Local energies of the spin-1 Ising two-leg ladder with a field along x

Each cell n ∈ ℤ has spins aₙ and bₙ of length 1 (ħ = 1), and

H = Σₙ [aᶻₙaᶻₙ₊₁ + bᶻₙbᶻₙ₊₁ − aᶻₙbᶻₙ − 1.5 (aˣₙ + bˣₙ)].

Bound the ground-state energy per cell, e, by Barta's inequality with Jastrow functions.

Bounds are rounded outwards (lower ones down, upper ones and ⟨H⟩ up). Gaps come from the printed bounds.

No off-diagonal element in the z basis is positive. The ground state is then nonnegative, so for any ψ > 0, e is an average of the local energy Hψ/ψ per cell over configurations, and at least its minimum. For spins of length s and z component m, put ψ = φ Π √binomial(2s, s + m). A step from m to m ± 1 then contributes s ∓ m in place of a square root. A pattern lists the sites in the order a₁, b₁, a₂, … and repeats. In patterns, +, 0 and − are m = 1, 0 and −1.

For φ = 1 the local energy is −2 on ++, 0 on +−, −3 on 00, −2.5 on +++0, −4.5 on ++0−, −6 on ++−− and −4 on +0−0, and a search of all patterns finds nothing lower than −6.

For φ = Πₙ u^((aᶻₙ)² + (bᶻₙ)²), lowering aᶻₙ multiplies φ by u^(−2aᶻₙ + 1); lowering bᶻₙ, by u^(−2bᶻₙ + 1) (with the values before the move).

pattern | local energy | at u = 8/5
++ | 1 − 3u⁻¹ | −0.8750
+0 | 1 − 1.5(u⁻¹ + u) | −2.3375
+− | 3 − 3u⁻¹ | 1.1250
00 | −3u | −4.8000
++−− | −3 − 3u⁻¹ | −4.8750
+0−0 | −1 − 1.5(u⁻¹ + u) | −4.3375

Each piece of the local energy depends on at most three consecutive spins, so a configuration is a path through overlapping words, and the lowest is a cycle. The table shows a few, including the lowest from a search of them all, the pattern ++−−, so e ≥ −4.875.

For φ = Πₙ u^((aᶻₙ)² + (bᶻₙ)²) v^(aᶻₙbᶻₙ) w^(bᶻₙaᶻₙ₊₁), lowering aᶻₙ multiplies φ by u^(−2aᶻₙ + 1) v^(−bᶻₙ) w^(−bᶻₙ₋₁); lowering bᶻₙ, by u^(−2bᶻₙ + 1) v^(−aᶻₙ) w^(−aᶻₙ₊₁).

pattern | local energy | at u = 7/5, v = 5/4, w = 4/5
++ | 1 − 3u⁻¹v⁻¹w⁻¹ | −1.1429
+0 | 1 − 1.5u⁻¹ − 0.75(uv⁻¹w⁻¹ + uvw) | −2.1714
+− | 3 − 3u⁻¹vw | 0.8571
00 | −3u | −4.2000
++−− | −3 − 3u⁻¹v⁻¹w | −4.3714
+0−0 | −1 − 1.5u⁻¹ − 0.75(uv⁻¹w + uvw⁻¹) | −4.3841
+−−+ | −1 − 3u⁻¹vw⁻¹ | −4.3482

With words of three spins, the search finds no cycle below the pattern +0−0, so e ≥ −4.3841.

For φ = Πₙ u^((aᶻₙ)² + (bᶻₙ)²) v^(aᶻₙbᶻₙ) w^(aᶻₙaᶻₙ₊₁ + bᶻₙaᶻₙ₊₁ + bᶻₙbᶻₙ₊₁), lowering aᶻₙ multiplies φ by u^(−2aᶻₙ + 1) v^(−bᶻₙ) w^(−aᶻₙ₋₁ − bᶻₙ₋₁ − aᶻₙ₊₁); lowering bᶻₙ, by u^(−2bᶻₙ + 1) v^(−aᶻₙ) w^(−bᶻₙ₋₁ − aᶻₙ₊₁ − bᶻₙ₊₁).

pattern | local energy | at u = 5/4, v = 4/3, w = 4/5
++ | 1 − 3u⁻¹v⁻¹w⁻³ | −2.5156
+0 | 1 − 1.5u⁻¹w⁻² − 0.75(uv⁻¹w⁻¹ + uvw) | −2.7539
+− | 3 − 3u⁻¹vw⁻¹ | −1.0000
00 | −3u | −3.7500
++0− | −1.5 − 0.75(u⁻¹v⁻¹w + u⁻¹v⁻¹w² + u⁻¹w³) − 0.375(uv⁻¹w³ + uvw⁻³) | −3.8559
++−− | −3 − 3u⁻¹v⁻¹w³ | −3.9216
+0−0 | −1 − 1.5u⁻¹w² − 0.75(uv⁻¹w + uvw⁻¹) | −3.8930

With words of five spins, the search finds no cycle below the pattern ++−−, so e ≥ −3.9216.

A matrix-product state of bond dimension 16 gives e ≤ −3.759. Each row below optimizes one factor for every product of z components of its type and of even degree. Distances count places in the order above. The factors printed above were simplified, so a row of the same type can do better. A gap is the distance to −3.759 as a fraction of |e| ≈ 3.759.

products | factors | e ≥ | gap | some lowest patterns | ⟨H⟩ in ψ | time
one site | 2 | −4.855 | 29% | 00, ++−− | −2.683 | 0.01 s
pairs, distance ≤ 1 | 4 | −4.378 | 16% | ++−−, +0−0, +−−+ | −3.007 | 0.02 s
pairs, distance ≤ 2 | 6 | −3.891 | 3.5% | ++−−, ++0−+0−−0+−0 | −3.432 | 0.01 s
pairs, distance ≤ 3 | 8 | −3.877 | 3.1% | ++−0, ++−−, +0−0 | −3.506 | 0.04 s
pairs, distance ≤ 4 | 10 | −3.867 | 2.9% | ++−−, ++00++−−00−−, ++0−0+−−+0−− | not computed | 0.3 s
degree ≤ 4, distance ≤ 1 | 6 | −4.359 | 16% | 00, ++−−, +0−0 | −2.995 | 0.01 s
degree ≤ 4, distance ≤ 2 | 16 | −3.818 | 1.6% | 00, ++00, ++−− | −3.545 | 0.07 s

So local energies and that state give −3.818 ≤ e ≤ −3.759. The lower bound comes from the optimized factors of the row “degree ≤ 4, distance ≤ 2”, by a separate certificate that is not printed. For comparison, locally translation-invariant density matrices on four spins give e ≥ −3.790 (0.04 s), a gap of 0.031, which is 1.9 times narrower than the 0.059 of local energies. Altogether, with those density matrices, −3.790 ≤ e ≤ −3.759.